Quantum Max Cut on a graph with 7 vertices and 14 edges

On 7 qubits, hᵢⱼ = (1 − SWAPᵢⱼ)/2 projects on a singlet. Bound the top eigenvalue λ of Σ hᵢⱼ over the 14 edges 1–2, 1–3, 1–6, 2–3, 2–4, 2–7, 3–4, 3–7, 4–5, 4–6, 4–7, 5–6, 5–7, 6–7.

Bounds are rounded outwards (lower ones down, upper ones up). Percentages come from the printed bounds, and the share of λ that the matching achieves is rounded down.

Any state's score bounds λ from below. A maximum cut, {1,4,7} | {2,3,5,6}, misses 2–3, 4–7, 5–6, and scores 11/2 as a product state. Singlets on the matching 1–6, 2–7, 4–5 leave 1/4 on the other edges, and score 3 + 11/4 = 5.75.

From above, a star of d edges has Σh ≤ (d+1)/2, so the positive parts of 2⟨h⟩ − 1 form a fractional matching. Its dual, yᵢ + yⱼ ≥ 1 with y = 1/2 on every vertex, gives λ ≤ (14 + 3.5)/2 = 8.75.

Squares of Hermitian operators are nonnegative, and expand by h² = h and {hᵢⱼ, hᵢₖ} = (hᵢⱼ + hᵢₖ − hⱼₖ)/2. Images are under the 4 symmetries generated by (4 7) and (2 3).
  (5 − 2(h₁₂ + h₁₃) − 3h₁₆)² = 25 − 11(h₁₂ + h₁₃) − 15h₁₆ − 2h₂₃ − 3(h₂₆ + h₃₆), weight 57
  (8 − 3h₁₂ − 5h₂₃ − 4(h₂₄ + h₂₇))² = 64 − 19.5h₁₂ − 27.5h₂₃ − 24(h₂₄ + h₂₇) − 7.5h₁₃ − 6(h₁₄ + h₁₇) − 10(h₃₄ + h₃₇) − 8h₄₇, weight 9, 2 images
  (7 − 3(h₂₄ + h₃₄ + h₄₅ + h₄₆) − 4h₄₇)² = 49 − 13.5(h₂₄ + h₃₄ + h₄₅ + h₄₆) − 16h₄₇ − 4.5(h₂₃ + h₂₅ + h₂₆ + h₃₅ + h₃₆ + h₅₆) − 6(h₂₇ + h₃₇ + h₅₇ + h₆₇), weight 29, 2 images
  (3 − 2(h₄₅ + h₄₆ + h₅₆))² = 9 − 6(h₄₅ + h₄₆ + h₅₆), weight 51, 2 images
The weighted sum is ≥ 0, with constant 57×25 + 2×9×64 + 2×29×49 + 2×51×9 = 6337. Dropping non-edges, each coefficient of −h should reach 871:
  1–2, 1–3: 57×11 + 9×19.5 + 9×7.5 = 870, short by 1 each
  1–6: 57×15 = 855, short by 16
  2–3: 57×2 + 2×9×27.5 + 2×29×4.5 = 870, short by 1
  2–4, 2–7, 3–4, 3–7: 9×24 + 9×10 + 29×13.5 + 29×6 = 871.5
  4–5, 5–7: 29×13.5 + 29×6 + 51×6 = 871.5
  4–6, 6–7: 29×13.5 + 29×6 + 51×6 = 871.5
  4–7: 2×9×8 + 2×29×16 = 1072
  5–6: 2×29×4.5 + 2×51×6 = 873
Since h ≤ 1, λ ≤ (6337 + 19)/871 < 7.2974.

Diagonalization certifies 6.98390 ≤ λ ≤ 6.98391. Measured from the lower end, the stars are 25% off and these squares 4.5%. At level k of a hierarchy, a semidefinite program finds the best sum of squares of degree-k polynomials in Paulis or swaps:
  Pauli level 1 (12 moments): λ ≤ 9.5001, 36% off
  swap level 1 (53 moments): λ ≤ 7.0064, 0.32% off
  Pauli level 2 (53 moments): λ ≤ 6.9853, 0.020% off
  swap level 2 (89 moments, 0.4 s): λ ≤ 6.98391, <0.001% off

Uncertified ⟨h⟩ at swap level 1 (in brackets, the top eigenstate), for one edge of each symmetry class: 0.64 (0.64) on 1–2, 0.70 (0.71) on 1–6, 0.06 (0.00) on 2–3, 0.63 (0.63) on 2–4, 0.57 (0.60) on 4–5, 0.58 (0.62) on 4–6, 0.004 (0.00) on 4–7, 0.15 (0.06) on 5–6. The relaxation puts 7.589 on the 21 pairs within {1…7}, where a total spin ≥ 1/2 allows (7 − 1)(7 + 3)/8 = 7.5. That constraint alone gives 6.9853, closing 94% of the gap.

Total spin 7/2 scores 0. For each lower total spin S, the top eigenvalue, and its bound from swap level 1 with ⟨hS²⟩ = S(S+1)⟨h⟩ imposed:
  S = 5/2, irrep [6,1], dimension 7 − 1 = 6: x/2 ≈ 3.321, where x⁴ − 17x³ + 103x² − 263x + 238 = 0; bound 3.321
  S = 3/2, irrep [5,2], dimension 21 − 7 = 14: 5.642; bound 5.647
  S = 1/2, irrep [4,3], dimension 35 − 21 = 14: 6.984; bound 6.985
Only S = 1/2 has a bound reaching λ.

By the printed squares alone, the matching achieves 5.75/7.2974 ≥ 78.7% of λ.